Proving Temple's hypothesis for ¹Σg⁺, ³Σu⁺ and ¹Σu⁺ in N₂¹²⁺ at R = 0.8 bohr

Two electrons move in the continuum around fixed nuclei: N(1) and N(2) are a distance R apart, where R = 0.8. In atomic units Ĥ = h₁ + h₂ + 1/r₁₂, with h = −∇²/2 − 7/r_N(1) − 7/r_N(2). Energies omit the nuclear repulsion, 49/0.8 = 61.25. The point group is D∞h, of whose rotations about the z axis only multiples of 45° are used to sort the states. In each of the sectors ¹Σg⁺ (totally symmetric), ³Σu⁺ (transforming like z) and ¹Σu⁺, the levels are E₀ ≤ E₁ ≤ …, with each multiplet counted once. How much repulsion must a bound on E₁ keep for Temple's inequality to bound E₀?

Bounds are rounded outwards (lower ones and ρ down, upper ones up). Gaps and widths come from the printed numbers, and the gaps are rounded up.

For a normalized ψ of K symmetrized correlated Gaussians, λ = ⟨Ĥ⟩ is an upper bound and r = (Ĥ − λ)ψ is the residual. If λ < ρ ≤ E₁, then (Ĥ − E₀)(Ĥ − ρ) ≥ 0, which gives Temple's E₀ ≥ λ − ‖r‖²/(ρ − λ). Even with half its kinetic energy, h is certified to stay above −65. So with T the electrons' kinetic energy and any s > 0, Ĥ + c ≥ (T + s)/2 for c = 130 + s/2. Dividing the product by Ĥ + c discounts the residual's short wavelengths, and gives the weighted bound E₀ ≥ λ − μ(ρ + c)/(ρ − λ) for a certified μ ≥ 2⟨r|(T + s)⁻¹|r⟩. Both norms are rounded up far enough to cover the rounding of λ.

The states of h below −8.5 are counted by the eigenvalues above 1 of its Birman–Schwinger kernel. Expanding that in 1300 Sturmians, with a bound on the rest, shows that eigenvalue number 12 is at most 0.953, so there are only 11: 3×σg + 2×σu + πu + πg + δg. Gaussian orbitals |i⟩ approximate those, and πu + 2×σg + 2×σu + πg more, marked °, allow for correlation. Bounds on their residuals prove h ≥ Σ eᵢ|i⟩⟨i| − 8.5(1 − P), where P projects on all 19. These are the main ones used below, with their radius about the centre of charge and their e:

orbital | √⟨r²⟩ | e
1σg | 0.443 | −34.039
1σu | 0.466 | −32.598
2σg | 0.547 | −15.262
3σg | 0.92 | −12.458
2σu | 1.0 | −11.310
4σg° | 0.73 | −6.824
3σu° | 0.59 | −4.963
4σu° | 0.81 | −2.943

Without repulsion a configuration has its bare energy, the sum of its e. A state with an electron outside P is only known to lie above −34.039 − 8.5 = −42.539, a ceiling on every bound from these orbitals. Bazley's projection restores part of the repulsion: by Cauchy–Schwarz, 1/r₁₂ is at least the operator that is (Q r₁₂ Q)⁻¹ on a set Q of configurations and 0 elsewhere, so that replacement lowers every level. A bound is set either by an eigenvalue of the matrix inside Q or by something left outside. Q starts from the lowest two configurations. Each later step adds the lowest one outside if that holds the bound down, and otherwise the one that gains most at that step. The first few give a certificate: with their bare energies D on a diagonal and a rounded matrix M ≥ Q r₁₂ Q, completing squares in D + M⁻¹ − x leaves as many negative ones as there are eigenvalues below x. That is done with the exact M⁻¹ and shown rounded, without terms under 0.0005, and rounding M and x can leave it a little below the table's row for the same configurations. The conclusions use each table's last row, and not these short certificates. Each table also shows how far below λ the two bounds on E₀ fall with that ρ, rounded up.

¹Σg⁺ has 5·6/2 (σg⊗σg) + 4·5/2 (σu⊗σu) + 2·3/2 (πu⊗πu) + 2·3/2 (πg⊗πg) + 1·2/2 (δg⊗δg) = 32 configurations. With K = 128 (18 s), λ = −65.940748, ‖r‖² = 14.3, s = 20, c = 140 and μ = 1.29×10⁻⁵.

added to Q | its bare energy | ρ set by | ρ | ρ − λ | Temple gap | weighted gap
nothing |  | (1σu)² | −65.20 | 0.740748 | 19.4 | 0.001303
(1σg)² | −34.039 − 34.039 = −68.078 | (1σu)² | −65.20 | 0.740748 | 19.4 | 0.001303
(1σu)² | −32.598 − 32.598 = −65.196 | Q's matrix | −62.71 | 3.230748 | 4.43 | 0.000309
1σg 2σg | −34.039 − 15.262 = −49.301 | Q's matrix | −62.61 | 3.330748 | 4.30 | 0.000300
1σg 4σg° | −34.039 − 6.824 = −40.863 | Q's matrix | −62.57 | 3.370748 | 4.25 | 0.000297
1σu 2σu | −32.598 − 11.310 = −43.908 | Q's matrix | −62.52 | 3.420748 | 4.19 | 0.000293
1σu 4σu° | −32.598 − 2.943 = −35.541 | Q's matrix | −62.44 | 3.500748 | 4.09 | 0.000286
all 32 |  | Q's matrix | −62.19 | 3.750748 | 3.82 | 0.000268

Dropping the repulsion already gives ρ > λ. For the first three, with x = −62.615:

rows of M | rows of M⁻¹, to four decimals | diagonal of D + M⁻¹ − x
0.555  −0.252  0.035 | 2.2540  1.0082  0.0879 | −3.2090
−0.252  0.575  −0.133 | 1.0082  2.2797  0.4266 | −0.3013
0.035  −0.133  0.628 | 0.0879  0.4266  1.6778 | 14.9918

The quadratic form is about 14.992(v₃ + 0.006v₁ + 0.028v₂)² − 3.209(v₁ − 0.313v₂)² + 0.0016v₂². Outside Q nothing is below 1σg 3σg at −46.497, so E₁ ≥ −62.615, against the table's −62.61.

³Σu⁺ has 5·4 (σg⊗σu) + 2·2 (πu⊗πg) = 24 configurations. With K = 128 (19 s), λ = −65.3284288, ‖r‖² = 11.9, s = 50, c = 155 and μ = 2.99×10⁻⁶.

added to Q | its bare energy | ρ set by | ρ | ρ − λ | Temple gap | weighted gap
nothing |  | 1σu 2σg | −47.86 | 17.4684288 | 0.682 | 0.0000184
1σg 1σu | −34.039 − 32.598 = −66.637 | 1σu 2σg | −47.86 | 17.4684288 | 0.682 | 0.0000184
1σu 2σg | −32.598 − 15.262 = −47.860 | Q's matrix | −46.39 | 18.9384288 | 0.629 | 0.0000172
1σu 4σg° | −32.598 − 6.824 = −39.422 | Q's matrix | −46.34 | 18.9884288 | 0.627 | 0.0000172
1σg 3σu° | −34.039 − 4.963 = −39.002 | Q's matrix | −46.29 | 19.0384288 | 0.626 | 0.0000171
2σg 3σu° | −15.262 − 4.963 = −20.225 | Q's matrix | −46.26 | 19.0684288 | 0.625 | 0.0000171
2σg 2σu | −15.262 − 11.310 = −26.572 | Q's matrix | −46.25 | 19.0784288 | 0.624 | 0.0000171
all 24 |  | Q's matrix | −46.21 | 19.1184288 | 0.623 | 0.0000171

Dropping the repulsion already gives ρ > λ. For the first three, with x = −46.343:

rows of M | rows of M⁻¹, to four decimals | diagonal of D + M⁻¹ − x
0.818  −0.114  −0.040 | 1.2589  0.2254  0.1019 | −19.0351
−0.114  0.696  −0.131 | 0.2254  1.5238  0.2661 | 0.0068
−0.040  −0.131  0.784 | 0.1019  0.2661  1.3252 | 8.2462

The quadratic form is about −19.035(v₁ − 0.012v₂ − 0.005v₃)² + 8.247(v₃ + 0.032v₂)² + 0.0008v₂². Outside Q nothing is below 1σg 2σu at −45.349, so E₁ ≥ −46.343, against the table's −46.34.

¹Σu⁺ has 5·4 (σg⊗σu) + 2·2 (πu⊗πg) = 24 configurations. With K = 128 (18 s), λ = −62.4194051, ‖r‖² = 11.8, s = 50, c = 155 and μ = 6.61×10⁻⁶.

added to Q | its bare energy | ρ set by | ρ | ρ − λ | Temple gap | weighted gap
nothing |  | 1σu 2σg | −47.86 | 14.5594051 | 0.811 | 0.0000487
1σg 1σu | −34.039 − 32.598 = −66.637 | 1σu 2σg | −47.86 | 14.5594051 | 0.811 | 0.0000487
1σu 2σg | −32.598 − 15.262 = −47.860 | Q's matrix | −46.19 | 16.2294051 | 0.728 | 0.0000444
1σg 3σu° | −34.039 − 4.963 = −39.002 | Q's matrix | −46.09 | 16.3294051 | 0.723 | 0.0000441
1σu 4σg° | −32.598 − 6.824 = −39.422 | Q's matrix | −45.96 | 16.4594051 | 0.717 | 0.0000438
1σg 4σu° | −34.039 − 2.943 = −36.982 | Q's matrix | −45.94 | 16.4794051 | 0.717 | 0.0000438
2σg 4σu° | −15.262 − 2.943 = −18.205 | Q's matrix | −45.94 | 16.4794051 | 0.717 | 0.0000438
all 24 |  | Q's matrix | −45.89 | 16.5294051 | 0.714 | 0.0000437

Dropping the repulsion already gives ρ > λ. For the first three, with x = −46.092:

rows of M | rows of M⁻¹, to four decimals | diagonal of D + M⁻¹ − x
0.314  −0.074  0.003 | 3.2818  0.4157  0.0914 | −17.2632
−0.074  0.620  −0.163 | 0.4157  1.7825  0.4563 | 0.0145
0.003  −0.163  0.634 | 0.0914  0.4563  1.6942 | 8.7842

The quadratic form is about −17.263(v₁ − 0.024v₂ − 0.005v₃)² + 8.785(v₃ + 0.052v₂)² + 0.0006v₂². Outside Q nothing is below 1σg 2σu at −45.349, so E₁ ≥ −46.092, against the table's −46.09.

Below, E₀ is enclosed by λ and the smallest gap. Separate Ritz calculations bound E₁ from above. The width of E₀'s enclosure is given relative to the ionization energy (the ion's ground energy, from a separate trial function, less this level's upper bound: −34.036 + 65.940 = 31.904 for ¹Σg⁺, −34.036 + 65.328 = 31.292 for ³Σu⁺, −34.036 + 62.419 = 28.383 for ¹Σu⁺).

sector | leading configurations of E₀ → E₁ (uncertified) | E₀ | width | E₁ | E₁ − E₀
¹Σg⁺ | (1σg)² (85%) → (1σu)² (85%) | [−65.941016, −65.940748] | 0.00084% | [−62.19, −61.763] | [3.750, 4.179]
³Σu⁺ | 1σg 1σu (over 99%) → 1σu 2σg (over 99%) | [−65.3284459, −65.3284288] | 0.000055% | [−46.21, −46.134] | [19.118, 19.195]
¹Σu⁺ | 1σg 1σu (over 99%) → 1σu 2σg (99%) | [−62.4194488, −62.4194051] | 0.00015% | [−45.89, −45.670] | [16.529, 16.750]

The second Ritz value of ψ's Gaussians, −45.938 in ³Σu⁺ and −45.342 in ¹Σu⁺, is above E₁ and would be a false ρ. The lowest triplet is ³Σu⁺, as the same methods give ³Σg⁺ ≥ −47.609, ³Πu ≥ −47.581, ³Πg ≥ −46.143 and at least −42.539 in every other sector.